Ground-state bootstrap of two coupled Kerr oscillators with one-photon driving

Bosonic modes a and b have, with no cut-off on the number of quanta,
  H = a†²a² − 3a†a − (a† + a) + 2b†²b² − 4b†b + 2(a†b + b†a).
Bound its lowest eigenvalue E₀ on both sides.

Bounds, including derived ones, are rounded outwards (lower ones down, upper ones up). Widths and growth factors come from the printed numbers.

Means are taken in a ground state, averaged over complex conjugation, so they are real. The equations of motion are
  [a, H] = 2a†a² − 3a + 2b − 1
  [b, H] = 4b†b² + 2a − 4b
Stationarity, ⟨[O, H]⟩ = 0, gives
  O = a: 2⟨a†a²⟩ − 3⟨a⟩ + 2⟨b⟩ − 1 = 0
  O = b: 4⟨b†b²⟩ + 2⟨a⟩ − 4⟨b⟩ = 0
  O = a²: 4⟨a†a³⟩ − 4⟨a²⟩ + 4⟨ab⟩ − 2⟨a⟩ = 0
  O = a†b: −2⟨a†b†a²⟩ + 4⟨b†²ab⟩ + 2⟨a†a⟩ − ⟨b†a⟩ − 2⟨b†b⟩ + ⟨b⟩ = 0
  O = ab: 2⟨a†a²b⟩ + 4⟨b†ab²⟩ + 2⟨a²⟩ − 7⟨ab⟩ + 2⟨b²⟩ − ⟨b⟩ = 0
No operator lowers the ground energy, so ⟨O†[H, O]⟩ ≥ 0:
  O = a: −2⟨a†²a²⟩ + 3⟨a†a⟩ − 2⟨b†a⟩ + ⟨a⟩ ≥ 0
  O = a†: 2⟨a†²a²⟩ + ⟨a†a⟩ + 2⟨b†a⟩ − ⟨a⟩ − 3 ≥ 0
  O = b: −4⟨b†²b²⟩ − 2⟨b†a⟩ + 4⟨b†b⟩ ≥ 0
  O = b†: 4⟨b†²b²⟩ + 2⟨b†a⟩ + 4⟨b†b⟩ − 4 ≥ 0
  O = a†a: −2⟨b†a⟩ + ⟨a⟩ ≥ 0
  O = a†b: 2⟨a†²b†a²b⟩ − 4⟨a†b†²ab²⟩ − 2⟨a†b†a²⟩ + 5⟨a†b†ab⟩ + 2⟨b†²ab⟩ − 4⟨b†²b²⟩ − ⟨b†ab⟩ − 2⟨b†a⟩ + ⟨b†b⟩ ≥ 0

For a short certificate, H equals −18 + v†Gv, where the positive pivots of G's Gaussian elimination show that it is a sum of squares:
  v = (b†b, a†a, b, a, b†, a†, 1), G = [2, 0, −0.592, −0.444, 0.592, 0.444, −4.09; 0, 1, 0.331, 0.391, −0.331, −0.391, −2.95; −0.592, 0.331, 1.831, 1.69, 0, 0.002, −0.27; −0.444, 0.391, 1.69, 1.591, −0.002, 0, −0.75; 0.592, −0.331, 0, −0.002, 0.349, 0.31, −0.322; 0.444, −0.391, 0.002, 0, 0.31, 0.309, 0.141; −4.09, −2.95, −0.27, −0.75, −0.322, 0.141, 17.342], pivots ≈ 2.0, 1.0, 1.5, 0.019, 0.011, 0.0083, 0.030
So E₀ ≥ −18.

By themselves, squares O†O with O above degree 2 add nothing, since their leading terms can't cancel. They count in the rows that impose both ⟨O†O⟩ ≥ 0 and ⟨O†[H, O]⟩ ≥ 0. The table has the least and greatest ⟨H⟩ that the constraints allow, for all O up to a degree, from exactly checked semidefinite duals. The width between them is relative to 3.33, the best upper bound's gain over the best coherent state, whose energy is about −13.706.

constraints | free moments | lower | upper | width | seconds
squares only | 37 | −17.086 | none | — | 0.05
both, degree 2 | 51 | −17.083 | −9.89 | 2.2 | 0.1
both, degree 3 | 120 | −17.04097 | −16.87 | 0.051 | 2
both, degree 4 | 228 | −17.0403034 | −17.03939 | 2.7×10⁻⁴ | 23

A trial state with 30 oscillator states a mode gives E₀ ≤ −17.0402973. With constraints left out at degree 3, each bound's distance from the opposite end of the best interval, [−17.0403034, −17.0402973], grows by the factor in brackets:

restriction | lower | upper
O above degree 2 only annihilates | −17.076 (×53) | −10.57 (×38)
O above degree 2 has at most one creation operator | −17.055 (×22) | −12.99 (×24)
no O above degree 2 mixes modes | −17.053 (×19) | −14.10 (×17)
⟨O†[H, O]⟩ ≥ 0 only to degree 2, stationarity kept | −17.0461 (×8.6) | −13.05 (×23)
⟨O†O⟩ only to degree 2 | −17.070 (×44) | −15.99 (×6.2)

With ⟨H⟩ at most the trial state's energy, the constraints bound other means, beside uncertified values.

mean of | certified at degree 3 | an optimum with squares only
a†a | [2.9355, 2.9370] | 2.94
b†b | [1.9908, 1.9920] | 2.00
a†²a² | [6.6196, 6.6272] | 6.59
a† + a | [3.0459, 3.0492] | 3.02
a†² + a² | [3.2997, 3.3036] | 3.18
a†b + b†a | [−4.5163, −4.5127] | −4.51
a†b† + ab | [−2.7790, −2.7743] | −2.66
a†b†ab | [5.4357, 5.4412] | 5.46

The best coherent state, rounded to a = 1.6 and b = −1.3, gives E₀ ≤ −13.694. On the Fock states |2, 2⟩, |2, 3⟩, |3, 2⟩, |4, 1⟩, |4, 2⟩,
  H = [−8, 0, −√3, 0, 0; 0, −4, 6, 0, 0; −√3, 6, −7, 4√2, −2; 0, 0, 4√2, −4, 0; 0, 0, −2, 0, −4],
and the vector (0.27, −0.58, 1, −0.54, 0.19) gives E₀ ≤ −14.3. The ratio ⟨a†²a²⟩/⟨a†a⟩² is in [0.7674, 0.7691], so the number distribution is narrower than Poisson's. The variance of a + a† is in [0.873, 0.901], below the vacuum's 1. The covariance of a†a and b†b is negative, in [−0.415, −0.402].